A one-dimensional atom A₄B with contact forces

The real line holds four bosons A of mass 1 and charge −1 and a fixed centre B of charge 2. H = Σpᵢ²/2mᵢ + Σgᵢⱼδ(xᵢ − xⱼ) over ten pairs (ħ = 1), with the charges' products g(AA) = 1 and g(AB) = −2. Is A₄B stable, and where is the bottom E of its spectrum?

Decimal bounds, including those on the margin of stability, are rounded outwards (lower ones down, upper ones up). Percentages come from the printed bounds.

A pair of reduced mass μ has the cusp exp(−κ|x|), with κ = −μg: κ(AA) = −1 × 1/2 = −1/2 and κ(AB) = 2 × 1 = 2. So AB is bound at −½ × 2 × 2 = −2.

Share each particle's kinetic energy equally among its attractive pairs (one for A), which then have reduced masses μ(AB) = 1. Dropping the AA repulsion leaves E ≥ −Σμg²/2 = −8.

Barta: E is at least the least Hψ/ψ of any positive ψ. The product ψ of the ten cusps cancels every δ, and decays in each gap at the rate a = Σκ of the pairs spanning it. With vᵢ = −∂ᵢ ln ψ/mᵢ, the three orderings up to reflection have
ordering | a | v | Hψ/ψ = −Σ½mv² | probability
AAAAB | 1/2, 2, 9/2, 8 | −1/2, −3/2, −5/2, −7/2, 0 | −1/8 − 9/8 − 25/8 − 49/8 = −21/2 | 1/35
AAABA | 1/2, 2, 9/2, 1/2 | −1/2, −3/2, −5/2, 0, 1/2 | −1/8 − 9/8 − 25/8 − 1/8 = −9/2 | 16/35
AABAA | 1/2, 2, 2, 1/2 | −1/2, −3/2, 0, 3/2, 1/2 | −1/8 − 9/8 − 9/8 − 1/8 = −5/2 | 18/35
The least value, in AAAAB, proves E ≥ −21/2 = −10.5000. The probabilities go as 1/Πa, halved for AABAA with no separate mirror image, and averaging gives E ≤ −51/14 ≤ −3.6428.

The v need not be a gradient. Squaring ∂ᵢ + mᵢvᵢ proves E ≥ −max Σ½mv² whenever the separation speeds of two neighbours, before and after their exchange, add up to at least −2g: −2 for AA and 4 for AB. The centre B keeps v = 0. The optimum rounds to this, with v reversed and negated in mirror images.
ordering | v | Σ½mv²
AAAAB | 0, −0.45, −1.45, −2.45, 0 | 4.15375
AAABA | −0.15, −1.15, −2.15, 0, 1.55 | 4.185
AABAA | −0.85, −1.85, 0, 1.85, 0.85 | 4.145
In AAABA, for instance, AA has 2 × (−1) = −2, AB has 2.15 + 1.85 = 4 with AABAA and BA has 1.55 + 2.45 = 4 with AAAAB. Hence E ≥ −4.185.

For an upper bound, let the rate in a gap depend freely on the two groups that it separates: a = 0.76 for A–A₃B, 7.1 for B–A₄, 2.3 for A₂–A₂B and 4.5 for AB–A₃.
ordering | probability, rounded to sum to 1 | v | Σ½mv² | contacts Σga
AAAAB | 0.0513 | −0.76, −1.54, −2.2, −2.6, 0 | 7.275 | 0.76 + 2.3 + 4.5 − 14.2 = −6.64
AAABA | 0.4796 | −0.76, −1.54, −2.2, 0, 0.76 | 4.183 | 0.76 + 2.3 − 9 − 1.52 = −7.46
AABAA | 0.4691 | −0.76, −1.54, 0, 1.54, 0.76 | 2.949 | 0.76 − 4.6 − 4.6 + 0.76 = −7.68
The unrounded entries give E ≤ −3.7580, and sums of 3, 8 and 24 such functions, with identical particles told apart and then symmetrized, give −3.8150, −3.8596 and −3.8695 (8.8 s).

Against E ≤ −3.8695, relative gaps are 107% for shared kinetic energy, 171% for Barta and 7.7% for the unrounded v, whose bound is −4.1667 (6 ms). Dropping the AA repulsion lowers that to −8.000. Uncertified, the optimum's multipliers (and the trial state) give probability 0.503 (0.497) to AAABA, 0.319 (0.415) to AABAA and 0.178 (0.088) to AAAAB, while ⟨δ⟩ is 0.28 (0.40) for AA and 1.25 (1.27) for AB.

The same bound on the fragments gives thresholds of at least −3.8248 for A + A₃B, at least −3.1888 for A₂ + A₂B, −2 for AB + A₃ and 0 for B + A₄. So A₄B is stable, by at least 0.0447, or about 1.2% of |E|.